Bazley's bounds for two particles on a sphere, with softened dipolar repulsion

Two spin-½ fermions on the surface of a sphere in ℝ³ have H = −½(∇₁² + ∇₂²) + V, with V = 30/(1 + r³) along the chord r, for unit radius. E is the second level of symmetry ³Pᵉ, whose states are functions of r times x₁y₂ − x₂y₁.

Bounds are rounded outwards (lower ones down, upper ones up). Gaps come from the printed numbers.

Write the state as f(r) times the free state with orbital momenta 1 and 1. On f, H = 2 + K + V, and means ⟨…⟩ have the weight r³(4 − r²) on [0, 2]. Here Krᵏ = ¼k(k + 6) rᵏ − k(k + 2) rᵏ⁻², so Kr² = −8 + 4r² and Kr⁴ = −24r² + 10r⁴. ⟨Krᵏ⟩ = 0 and ⟨r⟩ = 48/35 give ⟨r²⟩ = 2, ⟨r³⟩ = 64/21, ⟨r⁴⟩ = 24/5, ⟨r⁵⟩ = 256/33, ⟨r⁶⟩ = 64/5, ⟨r⁷⟩ = 3072/143, ⟨r⁸⟩ = 256/7, ⟨r⁹⟩ = 4096/65 and ⟨r¹¹⟩ = 16384/85.

K has eigenfunctions f₀ = 1, f₁ = 1 − (1/2)r² and f₂ = 1 − (5/4)r² + (5/16)r⁴, at 0, 4 and 10, and ⟨f₁²⟩ = ⟨1 − r² + (1/4)r⁴⟩ = 1 − 2 + 6/5 = 1/5 and ⟨f₂²⟩ = ⟨1 − (5/2)r² + (35/16)r⁴ − (25/32)r⁶ + (25/256)r⁸⟩ = 1 − 5 + 21/2 − 10 + 25/7 = 1/14. If P projects on the first n, Schwarz's inequality gives Bazley's V ≥ P(PV⁻¹P)⁻¹P. K plus this smaller operator is an n × n matrix with all other levels untouched, so its levels are lower bounds. V⁻¹ = (1 + r³)/30 needs
⟨f₀|1 + r³|f₀⟩ = ⟨1 + r³⟩ = 1 + 64/21 = 85/21
⟨f₀|1 + r³|f₁⟩ = ⟨1 − (1/2)r² + r³ − (1/2)r⁵⟩ = 1 − 1 + 64/21 − 128/33 = −64/77
⟨f₁|1 + r³|f₁⟩ = ⟨1 − r² + r³ + (1/4)r⁴ − r⁵ + (1/4)r⁷⟩ = 12923/15015
⟨f₀|1 + r³|f₂⟩ = ⟨1 − (5/4)r² + r³ + (5/16)r⁴ − (5/4)r⁵ + (5/16)r⁷⟩ = 64/1001
⟨f₁|1 + r³|f₂⟩ = ⟨1 − (7/4)r² + r³ + (15/16)r⁴ − (7/4)r⁵ − (5/32)r⁶ + (15/16)r⁷ − (5/32)r⁹⟩ = −64/273
⟨f₂|1 + r³|f₂⟩ = ⟨1 − (5/2)r² + r³ + (35/16)r⁴ − (5/2)r⁵ − (25/32)r⁶ + (35/16)r⁷ + (25/256)r⁸ − (25/32)r⁹ + (25/256)r¹¹⟩ = 31741/102102.
Normalized, V⁻¹ ≈ [[0.1349, −0.06195, 0.007974], [−0.06195, 0.1434, −0.06538], [0.007974, −0.06538, 0.1451]], which is inverted before rounding.
For n = 2, inverting and adding K gives [[9.245, 3.993], [3.993, 12.696]], with second eigenvalue 10.9705 + √(1.7255² + 3.993²) ≈ 15.320. Merging all its eigenvalues, 6.621 and 15.320, with the untouched 10, 18, … leaves E − 2 ≥ 10.000.
For n = 3, inverting and adding K gives [[9.5599, 4.8947, 1.6804], [4.8947, 15.2794, 4.8142], [1.6804, 4.8142, 18.9702]], with second eigenvalue 13.557 < 18, so E − 2 ≥ 13.556.

Rayleigh–Ritz in the same functions gives upper bounds. Here are the bounds on E − 2, with gaps relative to V's shift of this level, about 9.68.
n | lower | upper | gap
2 | 10.000 | 18.552 | 88%
3 | 13.556 | 13.950 | 4.1%
4 | 13.6786 | 13.6828 | 0.043%
8 | 13.6812341 | 13.6812353 | 1.2×10⁻⁵%
16 | 13.68123510173 | 13.68123510185 | 1.2×10⁻⁹%
Altogether 15.68123510173 ≤ E ≤ 15.68123510185.